Six spin-½ electrons on Haldane's sphere at 2l = 9 with gate-screened repulsion, total spin 0

N = 6 spin-½ electrons share the 10 orbitals of one Landau level on a sphere, a finite shell with l = 9/2. That is one flux quantum above the value 2l = 2 N − 4 of the Haldane–Rezayi ν = 1/2 state. With n_m the number of pairs of angular momentum 2l − m (spin triplets for odd m, singlets otherwise), and Haldane's pseudopotentials V_m as coefficients,
H = 0.5806 n₀ + 0.1657 n₁ + 0.0888 n₂ + 0.0594 n₃ + 0.0448 n₄ + 0.0366 n₅ + 0.0316 n₆ + 0.0286 n₇ + 0.0268 n₈ + 0.026 n₉.
These are the rounded values for 1/r − 1/√(r² + 4) (in units of e²/εℓ) in the n = 0 Landau level, with r the chord in magnetic lengths ℓ and radius √(9/2). There is no neutralizing background. Bound the lowest energy E with total spin S = 0.

Bounds are rounded outwards (lower ones down, upper ones up), and the certificate's constant down. Gaps come from the printed numbers.

The 10 numbers n_m ≥ 0 sum to 15, of which S(S + 1)/2 + 3N(N − 2)/8 = 9 are triplets. Spread evenly over the pair states they give 2.253, the mean energy of all 4,950 states with S = S_z = 0. The best S = 0 vector in 900 occupation states (90 ms) gives E ≤ 1.117. Gaps to the upper bound are given as shares of the 1.136 gained below that mean.

Minimizing ⟨H⟩ over mean n_m, under conditions that every state obeys, bounds E from below. The rank-k density multipole has the square G_k = 6 + 2 Σ R_k(m) n_m ≥ 0, where the 6j symbol in R_k(m) = 10(−1)^m{9/2 9/2 9−m; 9/2 9/2 k} makes it a polynomial in x = (9 − m)(10 − m)/49.5 − 1: R₁ = x, R₂ = (99 x² + 2 x − 33)/64. The spin density gives G′_k = 18 + 2 (Σ_triplet − 3 Σ_singlet) R_k n_m ≥ 0.
With G₁ alone, the minimum 0.864 has n₂ = 18/13, n₃ = 9 and n₄ = 60/13, where R₁ ≈ 0.131, −0.152, −0.394 and G₁ = 0.
With G₁ and G₂ alone, the minimum 0.973 has n₁ = 1/45, n₂ = 6, n₃ ≈ 6.10 and n₉ = 181/63, where R₂ ≈ −0.182, −0.485, −0.485, 1.000 and G₁ = G₂ = 0.
With G₁, …, G₃ alone, the minimum 0.979 has n₁ ≈ 0.117, n₂ = 6, n₃ ≈ 5.81, n₇ ≈ 0.946 and n₉ = 115/54, where R₃ ≈ −0.490, −0.261, 0.186, −0.348, −1.000 and G₁ = G₂ = G₃ = 0.
Each row gives the bound, and the multipole that its minimum violates most (relative to its constant term), both from unrounded n_m.
conditions | E ≥ | gap | worst multipole | time
G_k, k ≤ 1 | 0.864 | 22% | G₂ = −6.7 | <1 ms
G_k, k ≤ 2 | 0.973 | 13% | G₇ = −2.0 | <1 ms
G_k, k ≤ 3 | 0.979 | 12% | G′₅ = −3.0 | <1 ms
all G_k, G′_k | 0.984 | 12% | all ≥ 0 | 3 ms
Onsager's choice, subtracting the potential's own multipole expansion, gives 0.382 (gap 65%).

A rounded certificate for the full linear program subtracts
0.072 G₁ + 0.031 G₂ + 0.001 G₇ + 0.002 G′₅ + 0.007 (triplets − 9)
from H, leaving the constant −0.59700 and pair energies ≥ 0.10499. So E ≥ 15·0.10499 − 0.59700 ≥ 0.977. The best trial state's excess of 0.140 over that sits, by unrounded values, in G₁ (25%), G₂ (25%), n₅ (16%), G′₅ (12%), n₄ (9%) and n₆ (6%), with the other 7% in smaller terms. The unrounded certificate, which isn't printed, proves the stronger 0.984.

For cubic O, O†O + OO† has no three-body part, so it constrains the n_m too. Its positivity for O = a†a†a† (T1: 22 blocks up to 3×3, 30 ms) leaves the bound as it is. Adding O = a†a†a (T2: 27 blocks up to 10×10, 80 ms) gives 1.049 (gap 6.0%). In all, 1.049 ≤ E ≤ 1.117, with the lower bound from the run with T2, whose own certificate isn't printed.

The mean n_m at each optimum, and the structure factor from all the unrounded n_m (uncertified):
m | x | spread evenly | linear program | + T1, T2 | best trial
0 | 0.82 | 2.07 | 0 | 0.00 | 0.002
1 | 0.45 | 3.40 | 0.31 | 1.49 | 2.34
2 | 0.13 | 1.64 | 5.36 | 4.51 | 4.08
3 | −0.15 | 2.60 | 6.39 | 3.80 | 2.61
4 | −0.39 | 1.20 | 0 | 1.09 | 1.35
5 | −0.60 | 1.80 | 0 | 1.48 | 2.26
6 | −0.76 | 0.76 | 0 | 0.18 | 0.42
7 | −0.88 | 1.00 | 0.34 | 1.67 | 1.48
8 | −0.96 | 0.33 | 0.64 | 0.22 | 0.15
9 | −1.00 | 0.20 | 1.97 | 0.57 | 0.32
G_k/6 for k = 1, …, 9, linear program: 0, 0, 0.02, 3.01, 0.79, 1.23, 0, 1.39, 0.44.
+ T1, T2: 0.00, 0.11, 0.53, 1.66, 1.22, 1.00, 0.89, 0.88, 0.53.
Best trial: 0.08, 0.18, 0.63, 1.12, 1.22, 1.15, 0.98, 0.80, 0.62.

The same conditions, spin by spin:
S | E ≥ | E ≤
0 | 1.049 | 1.117
1 | 1.054 | 1.106
2 | 1.067 | 1.120
3 | 1.107 | 1.124
The ground state must have S = 0, 1 or 2. A Zeeman term −B S_z forces S = 3 when B > 0.057.